Five charged spinless bosons on a sphere

Five charged spinless bosons move on a continuous sphere of radius R = 0.1 bohr. In units of R and ħ²/mR², and with angular momenta l, H = Σ½lᵢ² + ΣV over ten pairs, with V = 0.1/r along the chord r. E is the lowest level of symmetry Sᵉ.

Bounds are rounded outwards (lower ones down, upper ones up); a tiny safety margin can shift even round values. Gaps come from the printed numbers.

Shells l = 0, 1, 2, 3, … have energies 0, 1, 3, 6, … This symmetry first occurs in the configuration s⁵, and has 1, 1, 1, 1, 1, 1, 2, … multiplets at kinetic energies 0, 2, 4, 5, 6, 7, 8, … So r ≤ 2 gives E ≥ 0 + 10 × 0.05 = 0.5.

In Legendre polynomials 1/r = ΣPₖ and r = 4/3 − (4/5)P₁ − (4/21)P₂ − … By exchange symmetry and angular momentum J, that state and the first of some other symmetries have these numbers of pairs.
pair | J | ⟨1/r⟩ = ⟨P₀⟩ + ⟨P₁⟩ + … | ⟨r⟩ | Sᵉ | P° | Dᵉ | F°
s², symmetric | 0 | 1 | 4/3 | 10 | 6 | 3 | 1
sp, symmetric | 1 | 1 + 1/3 = 4/3 | 16/15 | 0 | 4 | 6 | 6
p², symmetric | 2 | 1 + 0 + 1/25 = 26/25 | 232/175 | 0 | 0 | 1 | 3
For Sᵉ, first order is 0 + 0.1 × (10.0000), so E ≤ 1.001. Bazley's V ≥ Π(ΠV⁻¹Π)⁻¹Π, with Π projecting on this configuration, puts 1/⟨r⟩ for ⟨1/r⟩, giving 0 + 0.1 × (7.5000) ≈ 0.750. The untouched levels start at 2, so E ≥ 0.749.

Projecting V + c on all products under a kinetic cut leaves the others above cut − 10c. For example 1/(V + 2.3) ≈ 0.417 − 0.0153P₁ − 0.0139P₂ − 0.0128P₃ − … Against Rayleigh–Ritz there, relative to the Coulomb shift 0.981:
cut | multiplets | c | lower | upper | gap | time
4 | 2 | 0.3 | 0.907 | 0.986 | 8.1% | 6 ms
8 | 6 | 0.7 | 0.938 | 0.983 | 4.6% | 30 ms
12 | 13 | 1.1 | 0.945 | 0.983 | 3.9% | 0.099 s
18 | 34 | 1.7 | 0.955 | 0.982 | 2.8% | 0.40 s
24 | 71 | 2.3 | 0.961 | 0.981 | 2.0% | 1.9 s
At the last cut c = 0 would give 0.927. Altogether 0.961 ≤ E ≤ 0.981. In the trial state's main configurations, the projected (and trial) state has weight 0.994 (0.993) in s⁵ and 0.006 (0.006) in s³p², and its pairs average P₁ ≈ −0.026 (−0.028), P₂ ≈ −0.005 (−0.006) and P₃ ≈ −0.002 (−0.002).

The same method encloses those other symmetries' lowest levels.
symmetry | first in | first order | lowest level | against E
P° | s⁴p | 1 + 0.1 × (6.0000 + 5.3333) ≈ 2.133 | [2.073, 2.107] | 1.092 to 1.146 above
Dᵉ | s³p² | 2 + 0.1 × (3.0000 + 8.0000 + 1.0400) ≈ 3.204 | [3.128, 3.167] | 2.147 to 2.206 above
F° | s²p³ | 3 + 0.1 × (1.0000 + 8.0000 + 3.1200) ≈ 4.212 | [4.129, 4.168] | 3.148 to 3.207 above